Klein–Gordon levels of a spinless particle in the cut-off Coulomb potential, from both sides

In the continuum in three dimensions (ħ = c = 1, unit mass), (E − V)²ψ = (1 − ∇²)ψ with V = −0.8/(r + 0.2). Bound the lowest positive E for ℓ = 0, ℓ = 1 and ℓ = 2. Errors are relative to the binding energy 1 − E.

Bounds are rounded outwards (lower ones down, upper ones up). Errors come from the printed numbers.

In each sector, and for any φ(r), completing a square gives 1 − ∇² ≥ M = 1 + φ′ + (2ℓ + 2)φ/r − φ². A solution needs (E − V)² ≥ M somewhere, and V ≤ 0, so E ≥ inf L with L = V + √M. From above, a trial energy E < 1 is at or above the level once ⟨(E − V)²⟩ ≥ 1 + ⟨p²⟩ in some state, so any reduced radial function u gives E ≤ ⟨V⟩ + √(1 + ⟨p²⟩ − ⟨V²⟩ + ⟨V⟩²). From a simple start, and with coefficients from convex optimization, each step adds the term that does best and can be rounded and proved in interval arithmetic, with near ties going to the shorter formula. A few of the others, picked by rank, are compared with it, using unrounded and uncertified optima. The tables give L at a few radii, the lower bound's error, and the time to round and prove it. Errors are measured from the middle of a validated node count's interval.

Take ℓ = 0.
1. With φ = 0.724, M = 1.448/r + 0.475824 and L ≥ 0.689, tightest at r ≈ 0.41 and ∞.
2. Adding r/(1 + r²) removes 85% of the error. That gain would be 96% as large with r/√(25 + r²) and 54% with e^(−r). With φ = 0.69 + 0.132r/(1 + r²), M = 1.38/r + 0.5239 + 0.396/(1 + r²) − 0.18216r/(1 + r²) − 0.281424r²/(1 + r²)² and L ≥ 0.7204, tightest at r ≈ 0.39 and 2.1.
3. Adding r/√(0.04 + r²) removes 32% of the error. That gain would be 66% as large with e^(−5r) and 20% with r/(0.04 + r²). With φ = 0.3 + 0.124r/(1 + r²) + 0.3916r/√(0.04 + r²), φ′ + 2φ/r = 0.6/r + 0.124(3 + r²)/(1 + r²)² + 1.958(3 + 50r²)/(1 + 25r²)^(3/2) and L ≥ 0.7222, tightest at r ≈ 0.30, 2.4 and ∞.
4. Adding r/(2 + r) removes 82% of the error. That gain would be 92% as large with 1/(1 + r) and 78% with r/√(1 + r²). With φ = 0.17 + 0.041r/(1 + r²) + 0.581r/√(0.04 + r²) − 0.0645r/(2 + r), φ′ + 2φ/r = 0.34/r + 0.041(3 + r²)/(1 + r²)² + 2.905(3 + 50r²)/(1 + 25r²)^(3/2) − 0.129(3 + r)/(2 + r)² and L ≥ 0.72534, tightest at r ≈ 0.59 and 2.3.
A node count gives 0.7260335 < E < 0.7260336.
step | L(0.2) | L(0.74) | L(1.6) | L(3) | L(6) | error | time
1 | 0.778 | 0.709 | 0.731 | 0.729 | 0.718 | 14% | 20 ms
2 | 0.7855 | 0.7279 | 0.7213 | 0.7214 | 0.7240 | 2.1% | 70 ms
3 | 0.7293 | 0.7324 | 0.7238 | 0.7227 | 0.7241 | 1.4% | 0.2 s
4 | 0.7433 | 0.72565 | 0.72551 | 0.72542 | 0.72581 | 0.25% | 0.3 s
u = r e^(−0.73r) has ⟨p²⟩ = 0.5329, ⟨V⟩ ≈ −0.475203 and ⟨V²⟩ ≈ 0.315342, so the root is about 1.201406 and E ≤ 0.72621 (0.064%). u = r^1.02 e^(−0.74r) has ⟨p²⟩ ≈ 0.5265385, ⟨V⟩ ≈ −0.4734935 and ⟨V²⟩ ≈ 0.3116766, so the root is about 1.1996074 and E ≤ 0.726114 (0.029%). The Schrödinger level, near 0.7757 with its rest mass, is too high by about 18%.

Take ℓ = 1. As V ≥ −0.8/r, N = ½ + √(2.25 − 0.64) ≈ 1.76886 gives E ≥ N/√(N² + 0.64) ≥ 0.9111 (14%).
1. With φ = 0.423, M = 1.692/r + 0.821071 and L ≥ 0.9061, tightest at r ≈ 0.54 and ∞.
2. Adding 1/(1 + r) removes 99.8% of the error. That gain would be 99% as large with r/(2 + r). With φ = 0.3873 + 0.0982/(1 + r), M = 1.5492/r + 0.84999871 + 0.3928/(r(1 + r)) − 0.07606572/(1 + r) − 0.10784324/(1 + r)² and L ≥ 0.921909, tightest at r ≈ 2.8 and 8.7.
3. Adding r/√(0.04 + r²) removes 57% of the error. That gain would be 53% as large with r/(0.04 + r²). With φ = 0.04 + 0.1008/(1 + r) + 0.34692r/√(0.04 + r²), φ′ + 4φ/r = 0.16/r + 0.1008(4 + 3r)/(r(1 + r)²) + 8.673(1 + 20r²)/(1 + 25r²)^(3/2) and L ≥ 0.92193, tightest at r ≈ 5.9.
A node count gives 0.92194609 < E < 0.92194610.
step | L(1) | L(3.3) | L(5.6) | L(8.9) | L(10) | error | time
1 | 0.9186 | 0.9263 | 0.9219 | 0.9177 | 0.9167 | 20% | 20 ms
2 | 0.92412 | 0.921912 | 0.921913 | 0.921910 | 0.921910 | 0.048% | 90 ms
3 | 0.922300 | 0.921948 | 0.921930 | 0.921941 | 0.921948 | 0.021% | 0.2 s
u = r² e^(−0.4r) has ⟨p²⟩ = 4/25 = 0.16, ⟨V⟩ ≈ −0.1520690 and ⟨V²⟩ ≈ 0.0295717, so the root is about 1.0740360 and E ≤ 0.921967 (0.027%). u = r^1.96 e^(−0.395r) has ⟨p²⟩ ≈ 0.16248061, ⟨V⟩ ≈ −0.15313056 and ⟨V²⟩ ≈ 0.03013434, so the root is about 1.07507918 and E ≤ 0.9219487 (0.0033%).

Take ℓ = 2. As V ≥ −0.8/r, N = ½ + √(6.25 − 0.64) ≈ 2.86854 gives E ≥ N/√(N² + 0.64) ≥ 0.9632 (4.7%).
1. With φ = 0.292, M = 1.752/r + 0.914736 and L ≥ 0.9564, tightest at r = ∞.
2. Adding r/(0.5 + r) removes 99.9% of the error. That gain would be 99.9% as large with r/(0.25 + r²). With φ = 0.385 − 0.12224r/(0.5 + r), M = 2.31/r + 0.851775 − 0.85568/(0.5 + r) + 0.0941248r/(0.5 + r) + 0.12224r/(0.5 + r)² − 0.0149426176r²/(0.5 + r)² and L ≥ 0.9648607, tightest at r ≈ 9.7 and ∞.
3. Adding r/(0.25 + r²) removes 95% of the error. That gain would be 99% as large with r/√(4 + r²). With φ = 0.465 − 0.20228r/(0.5 + r) − 0.03869r/(0.25 + r²), φ′ + 6φ/r = 2.79/r − 0.40456(7 + 12r)/(1 + 2r)² − 0.15476(7 + 20r²)/(1 + 4r²)² and L ≥ 0.96486811, tightest at r ≈ 13.
A node count gives 0.964868537 < E < 0.964868538.
step | L(4) | L(8) | L(12) | L(18) | L(30) | error | time
1 | 0.9726 | 0.9672 | 0.9643 | 0.9621 | 0.9600 | 24% | 30 ms
2 | 0.965002 | 0.9648625 | 0.9648617 | 0.9648648 | 0.9648661 | 0.022% | 0.1 s
3 | 0.96487047 | 0.96486826 | 0.96486812 | 0.96486827 | 0.96486897 | 0.0012% | 0.2 s
u = r³ e^(−0.27r) has ⟨p²⟩ = 0.0729, ⟨V⟩ ≈ −0.07048535 and ⟨V²⟩ ≈ 0.00590185, so the root is about 1.03535807 and E ≤ 0.9648728 (0.012%). u = r^2.96 e^(−0.264r) has ⟨p²⟩ ≈ 0.071594990, ⟨V⟩ ≈ −0.069859746 and ⟨V²⟩ ≈ 0.005812464, so the root is about 1.034728423 and E ≤ 0.96486868 (0.00041%).

Without the node counts, the best bounds above put the steps from one of these levels to the next between 0.19581 and 0.19661, and between 0.042919 and 0.042939.